An exciton moving across a magnetic field

An electron and a hole with mass ratio m_h/m_e = 4 have pseudomomentum K = 2 across a field B = 1, which puts their guiding centres K/B = 2 apart. In units with reduced mass and Coulomb coupling 1, their relative motion has H = ½(p + A)² + 0.08(x − 2)² + 0.08y² − 1/r, with A = (−0.3y, 0.3x, 0). Enclose E, the lowest level with odd parity under z → −z, in the 3D continuum.

Bounds, including intermediate ones, are rounded outwards (lower ones down, upper ones up). Gaps and percentages come from the printed numbers.

Expanded, H = H₀ − 1/r with H₀ = ½p² + 0.125ρ² − 0.32x + 0.3L_z + 0.32, where ρ² = x² + y². Its normal modes have Ω⁴ − 0.68Ω² + 0.0256 = 0, or Ω = 0.2 and 0.8, and motion along z is free. So its spectrum in the sector starts at E₀ = 0.5.

By the diamagnetic inequality in the half-space z > 0, 0.275(p + A)² − 1/r ≥ −0.125/0.55. The rest of H is at least 0.3003, so E ≥ 0.0730. Giving 0.165p² to the attraction puts its level n = 2 at −0.125/0.33. Then H₀ − 0.165p² has Ω⁴ − 0.515Ω² + 0.006006 = 0, or Ω = 0.10927 and 0.70927; and a classical minimum of −0.12263, so it's at least 0.2866. Together, E ≥ −0.0922. From above, the trial function r e^(−λr) with nℓ, m = 2p, 0 has ⟨H⟩ = 0.5λ² − 0.5λ + 0.32 + 0.375/λ², and λ = 1.1 gives E ≤ 0.6850.

To prove E ≥ ε, show that H − ε has no negative eigenvalue. For a share t of the kinetic energy, write H − ε = [t(p² + λ²)/2 − 1/r] + W. The bracket is diagonal in the Sturmians, which are Coulomb functions with the common exponent λ and ⟨1/r⟩ = 1. Its entries are tλn − 1, with n = radial nodes + ℓ + 1, so only the first few are negative. If W ≥ 0, then W ≥ WP(PWP)⁻¹PW for any projector P (Aronszajn), and with P on a few Sturmians that leaves a finite matrix. For one function φ, with w = ⟨s, Wφ⟩ on each Sturmian s, the determinant changes sign, so that one negative eigenvalue is lifted, if ⟨φ, Wφ⟩ + Σw²/(tλn − 1) < 0. Sturmians left out of a table have w = 0.

Take t = 0.24, λ = 1.5 and ε = 0.09. Then H₀ − 0.12p² has Ω⁴ − 0.56Ω² + 0.01 = 0, or Ω = 0.1358899 and 0.7358899; and a classical minimum of −0.06912, so it's at least 0.36676. That is at least ε + tλ²/2 = 0.36, so W ≥ 0. For the single Sturmian φ with nℓ, m = 2p, 0, which L_z annihilates,
  Wφ = [2.28/r − 0.895 + 0.125ρ² − 0.32x]φ.
The table has each operator's element between s and φ at λ = 1. By scaling, w is their sum with the weights −0.895/1.5 ≈ −0.59667, 0.125/1.5³ ≈ 0.037037 and −0.32/1.5² ≈ −0.14222, plus 2.28 for s = φ.
s (nℓ, m) | overlap | ρ² | x | w | tλn − 1 | w²/(tλn − 1)
2p, 0 | 2 | 6 | 0 | 1.309 | −0.28 | −6.120
3p, 0 | −1 | −9 | 0 | 0.2633 | 0.08 | 0.8666
3d, 1 | 0 | 0 | −3√2/2 | 0.3017 | 0.08 | 1.138
3d, −1 | 0 | 0 | 3√2/2 | −0.3017 | 0.08 | 1.138
4p, 0 | 0 | 9√10/5 | 0 | 0.2108 | 0.44 | 0.1010
4d, 1 | 0 | 0 | √3/2 | −0.1232 | 0.44 | 0.03450
4d, −1 | 0 | 0 | −√3/2 | 0.1232 | 0.44 | 0.03450
4f, 0 | 0 | −12√10/5 | 0 | −0.2811 | 0.44 | 0.1796
5p, 0 | 0 | −3√5/5 | 0 | −0.04969 | 0.8 | 0.0031
5f, 0 | 0 | 6√5/5 | 0 | 0.09938 | 0.8 | 0.012
The last column and ⟨φ, Wφ⟩ = 1.309 add up to −1.3 < 0. That lifts the bracket's only negative entry, so E ≥ 0.09.

Now P takes all Sturmians with n ≤ N. The upper bound is Rayleigh–Ritz's in the same shells, with its own λ, and both are checked in interval arithmetic.
N | functions | λ | t | lower | upper | gap/binding | seconds, given λ
2 | 1 | 1.4 | 0.26 | 0.09 | 0.69 | 3.1 | 0.01
3 | 4 | 1.5 | 0.2 | 0.16 | 0.49 | 1.7 | 0.02
4 | 10 | 1.5 | 0.18 | 0.20 | 0.42 | 1.1 | 0.02
6 | 35 | 1.5 | 0.15 | 0.256 | 0.347 | 0.47 | 0.03
8 | 84 | 1.5 | 0.134 | 0.283 | 0.323 | 0.21 | 0.08
11 | 220 | 2 | 0.081 | 0.2982 | 0.3105 | 0.064 | 0.2
15 | 560 | 2 | 0.079 | 0.3044 | 0.3068 | 0.012 | 1
The binding energy obeys 0.1932 ≤ E₀ − E ≤ 0.1956, and relative gaps use its lower end. The earlier lower bounds fall short of the best upper one by 121% (diamagnetic inequality), 207% (shared kinetic energy) and 112% (one-function projection).

Keeping only the lowest angular momenta, at N = 11 and the same λ, with t searched afresh:
max ℓ | its weight in ψ at N = 15 (uncertified) | lower | upper
1 | 0.3571 | 0.07 | 0.65
2 | 0.2739 | 0.17 | 0.46
3 | 0.1451 | 0.214 | 0.402
4 | 0.1041 | 0.252 | 0.360
5 | 0.0518 | 0.267 | 0.341

The best Ritz function's moments (uncertified), with the first trial's in brackets, are ⟨1/r⟩ ≈ 0.301 (0.550), ⟨x²⟩ ≈ 3.90 (1.24), ⟨y²⟩ ≈ 0.944 (1.24), ⟨z²⟩ ≈ 12.8 (3.72), ⟨x⟩ ≈ 1.70 (0) and ⟨L_z⟩ ≈ −0.864 (0).

Other levels, bounded the same way:
sector | level | lower | upper | level − E ≥ | ≤
even in z | 1 | −0.08974 | −0.08973 | −0.39654 | −0.39413

Varying m_h/m_e, which leaves E₀ the same:
m_h/m_e | binding at least | at most
1.25 | 0.1902 | 0.1931
2 | 0.1905 | 0.1943
4 | 0.1932 | 0.1956
5 | 0.1932 | 0.1988